Bottom of the lowest band, from local energies, in a face-centred cubic lattice with space group F4₁32

A particle in the infinite continuum has H = −∇² + V, where

V = −10 C₁ − 1.5 C₂
C₁ = cos x cos y cos z + sin x sin y sin z
C₂ = cos 4x cos 2y − cos 4x cos 2z + cyclic

Lengths are in units of a/2π and energies of (2πħ/a)²/2m, for a cube of side a. Reciprocal vectors G = (h, j, l) have integer entries that are all even or all odd, and |G|² = h² + j² + l². Bound the least energy E₀, which is measured from V's mean. “+ cyclic” adds the two images, under x → y → z → x, of all the terms before it in its sum.

Bounds are rounded outwards (lower ones down, upper ones up). Percentages come from the printed numbers.

Term by term V ≥ −(10×2 + 1.5×6) = −29, and subdividing the cell proves V ≥ v = −10.1. To improve on E₀ ≥ −10.1, write H = (∇ + ∇S)†·(∇ + ∇S) + ε, with S real and periodic. Here ε = V + ∇²S − |∇S|² is the local energy of exp(−S). The first term is nonnegative and annihilates exp(−S), so min ε ≤ E₀ ≤ max ε (Barta).

Build S from C₁ and C₂. Each symmetrized wave C below has −∇²C = tC, so its coefficient in ∇Cᵢ·∇Cⱼ is that in CᵢCⱼ times (tᵢ + tⱼ − t)/2.

wave | t | size at most
C₁ | 3 | 2
C₂ | 20 | 6
C₃ = cos(2x + 2y) + cos(2x − 2y) + cyclic | 8 | 6
C₄ = sin 2x sin 2y sin 2z | 12 | 1
C₅ = cos 4x + cos 4y + cos 4z | 16 | 3
C₆ = cos 4x cos 2y cos 2z + cyclic | 24 | 3
C₇ = cos(4x + 4y) + cos(4x − 4y) + cyclic | 32 | 6
C₈ = cos 5x cos 3y cos z − sin 5x sin y sin 3z + cyclic | 35 | 6
C₉ = sin 5x sin 3y sin z − cos 5x cos y cos 3z + cyclic | 35 | 6
C₁₀ = cos 6x cos 2y + cos 6x cos 2z + cyclic | 40 | 6
C₁₁ = cos 4x cos 4y cos 4z | 48 | 1
C₁₂ = cos 6x cos 4y cos 2z + cos 6x cos 2y cos 4z + cyclic | 56 | 6
C₁₃ = cos 8x + cos 8y + cos 8z | 64 | 3
C₁₄ = cos 8x cos 2y cos 2z + cyclic | 72 | 3
C₁₅ = cos(6x + 6y) + cos(6x − 6y) + cyclic | 72 | 6
C₁₆ = cos 8x cos 4y + cos 8x cos 4z + cyclic | 80 | 6

C₁² = 1/4 + (1/8) C₃ + (1/4) C₄, so |∇C₁|² = 3/4 − (1/8) C₃ − (3/4) C₄
C₁C₂ = (1/4) C₈ + (1/4) C₉, so ∇C₁·∇C₂ = −(3/2) C₈ − (3/2) C₉
C₂² = 3/2 − (3/4) C₃ + (1/2) C₅ + 2 C₆ − (1/2) C₇ − (1/2) C₁₀ − 3 C₁₁ + C₁₂ + (1/2) C₁₃ − C₁₄ − (1/4) C₁₅ + (1/4) C₁₆, so |∇C₂|² = 30 − 12 C₃ + 6 C₅ + 16 C₆ − 2 C₇ + 12 C₁₁ − 8 C₁₂ − 6 C₁₃ + 16 C₁₄ + 4 C₁₅ − 5 C₁₆

For S = s₁C₁ + s₂C₂, ε has mean −0.75 s₁² − 30 s₂², and its terms include C₁ times −10 − 3 s₁ and C₂ times −1.5 − 20 s₂.

The coefficients −10/3 and −0.075 would make ∇²S cancel V. Tuned for a term-by-term estimate, S = −0.73 C₁ − 0.075 C₂ gives
ε = −0.568425 − 7.81 C₁ + 0.1341125 C₃ + 0.399675 C₄ − 0.03375 C₅ − 0.09 C₆ + 0.01125 C₇ + 0.16425 C₈ + 0.16425 C₉ − 0.0675 C₁₁ + 0.045 C₁₂ + 0.03375 C₁₃ − 0.09 C₁₄ − 0.0225 C₁₅ + 0.028125 C₁₆.
The waves add up to at most 20.247 in size, so E₀ ≥ −20.82, which is no better than v.

Tuned for the true minimum, S = −1.6 C₁ − 0.04 C₂ gives
ε = −1.968 − 5.2 C₁ − 0.7 C₂ + 0.3392 C₃ + 1.92 C₄ − 0.0096 C₅ − 0.0256 C₆ + 0.0032 C₇ + 0.192 C₈ + 0.192 C₉ − 0.0192 C₁₁ + 0.0128 C₁₂ + 0.0096 C₁₃ − 0.0256 C₁₄ − 0.0064 C₁₅ + 0.008 C₁₆.
Subdivision proves −5.47 ≤ ε ≤ 5.3 everywhere.

Since min ε is concave in S, it can be maximized numerically, and then proved by subdivision. The listed waves join S in order of their terms' sizes in the last ε above. The shortfall is measured from the upper end of −4.5373 ≤ E₀ ≤ −4.5372, which Ritz's method and a Schur complement give in 542 fully symmetric functions (the ground state is positive, so it has that symmetry).

waves in S | rounded coefficients of C₁, C₂ | E₀ ≥ | relative shortfall | time
C₁ and C₂ | −1.6, −0.04 | −5.46 | 20% | 1.2 s
+ C₃, C₄ | −1.9, −0.06 | −4.90 | 8.0% | 0.5 s
+ C₆, C₈, C₉ | −1.8, −0.06 | −4.73 | 4.2% | 0.6 s
+ C₅, C₁₂, C₁₄, C₁₅, C₁₆ | −1.8, −0.06 | −4.70 | 3.6% | 0.98 s
+ C₇, C₁₀, C₁₁, C₁₃ | −1.9, −0.06 | −4.67 | 2.9% | 0.9 s

Second-order perturbation theory gives −10²×(1/4)/3 − 1.5²×(3/2)/20 ≈ −8.502, which is provably too low, by about 87% of |E₀|.

Scale V by λ, and compare the first row's bound and relative shortfall with those of the Schur complement on the 8 functions of least t, which lowers λV among the rest to a floor proved afresh for each λ. Barta's bounds use the unrounded coefficients.

λ | E₀ at most | floor of λV | rounded coefficients in S | Barta | Schur
0.25 | −0.479834 | −2.51 | −0.63, −0.016 | −0.739 (54%) | −0.479853 (0.0040%)
1 | −4.5372 | −10.1 | −1.6, −0.04 | −5.46 (20%) | −4.5425 (0.12%)
4 | −27.4 | −40.1 | −3.5, −0.10 | −29.6 (8.0%) | −29.8 (8.8%)
16 | −133.8 | −161 | −7.5, −0.25 | −137.7 (2.9%) | −176 (32%)

Barta's bound is the higher only at λ = 4 and 16.